Three-photon Rabi model with a Kerr term: can a converged truncation be trusted?

A doublet (σz = ±1, σ₊ = σ₋† = |↑⟩⟨↓|) couples to an untruncated oscillator a. In units of a's quantum,
H = a†a + 2.5σz + 0.0006a†²a² + 0.02(a³ + a†³)(σ₊ + σ₋).
Among the states that H connects to |0,↓⟩ (no quanta), the lowest level seems to settle when a few are kept. Is that plateau the sector's ground energy?

Bounds are rounded outwards (lower ones down, upper ones up). Gaps and percentages come from the printed numbers, and the percentage for the plateau is rounded up.

a³σ₊ annihilates |0,↓⟩, and a†³σ₊ and a†³σ₋ alternately generate |0,↓⟩, |3,↑⟩, |6,↓⟩, |9,↑⟩, |12,↓⟩, …. In this chain d(n) = ⟨n|H|n⟩ and β(n) = ⟨n−1|H|n⟩², counting sites from 0.
|6j,↓⟩: d(2j) = 6j − 2.5 + 0.0006(6j)(6j−1) = 0.0216j² + 5.9964j − 2.5, β(2j) = 0.0004(6j)(6j−1)(6j−2).
|6j+3,↑⟩: d(2j+1) = (6j+3) + 2.5 + 0.0006(6j+3)(6j+2) = 0.0216j² + 6.018j + 5.5036, β(2j+1) = 0.0004(6j+3)(6j+2)(6j+1).
Thus d = −2.5, 5.5036, 3.518, 11.5432, 9.5792, 17.626, 15.6836, 23.752, … and β = 0, 0.0024, 0.048, 0.2016, 0.528, 1.092, 1.9584, 3.192, ….

Cut after sites 1, 2, 3, 4, 6 and 8, the chain gives the upper bounds −2.50029985, −2.50030015, −2.50030015, −2.50030015, −2.50030015 and −2.50030015.

Further along, a flat wave of alternating sign has about this energy:
n | (d(n) + d(n+1))/2 | β(n+1) | β(n+2) | mean d minus both √β
2 | 7.5306 | 0.2016 | 0.528 | 6.35
4 | 13.6026 | 1.092 | 1.9584 | 11.2
10 | 32.0778 | 13.0944 | 17.136 | 24.3
20 | 63.7338 | 95.3064 | 109.824 | 43.5
40 | 130.2858 | 726.2904 | 781.2 | 75.4
100 | 355.8618 | 11017.3224 | 11348.928 | 144
200 | 818.2218 | 87266.6424 | 88577.808 | 225
400 | 2066.9418 | 694661.2824 | 699875.568 | 397

For any weight q > 0, a link can lower the energy by at most qψ(n)² + (β/q)ψ(n−1)², by a completed square. So H ≥ diag R, with R(n) = d(n) − q(n) − β(n+1)/q(n+1) and q(0) = 0. The weights q(2j) = 0.0005(6j)(6j−1) and q(2j+1) = 0.0005(6j+3)(6j+2) give
R(2j) = 0.0216j² + 5.9964j − 2.5 − 0.0005(6j)(6j−1) − 0.8(6j+1) = 0.0036j² + 1.1994j − 3.3,
R(2j+1) = 0.0216j² + 6.018j + 5.5036 − 0.0005(6j+3)(6j+2) − 0.8(6j+4) = 0.0036j² + 1.203j + 2.3006.
So the lowest energy is E ≥ R(0) = −3.3.

Now keep up to 4 sites exact. Beyond site 3, R(n) ≥ R(4) = −0.8868 ≥ x = −2.50032, so there the pivots of H − x, eliminated inwards by p(n) = d(n) − x − β(n+1)/p(n+1), are at least q(n). From q(4) = 0.066, rounding down:
p(3): 14.04352 − 0.528/0.066 → 6.04352
p(2): 6.01832 − 0.2016/6.04352 → 5.98496
p(1): 8.00392 − 0.048/5.98496 → 7.99589
p(0): 0.00032 − 0.0024/7.99589 → 0.00001
All are positive, so E ≥ −2.50032. Each row below is a separate certificate, whose pivots keep more digits than the worked ones. With S = d(0) − E ≈ 3.00e-4:
last site kept | lower (pivots) | upper (chain cut there) | gap/S | time
1 | −2.50050 | −2.50029 | 0.70 | 4 ms
2 | −2.5003043 | −2.5003001 | 0.014 | 6 ms
3 | −2.5003001546 | −2.5003001536 | 3.3e-6 | 4 ms

So the plateau is the lowest level, to within 0.002% of S. The last trial state peaks on site 0, |0,↓⟩, with ⟨a†a⟩ ≈ 1.13e-4 and ⟨σz⟩ ≈ −1.000 (uncertified). The first bound is short by 266567% of S.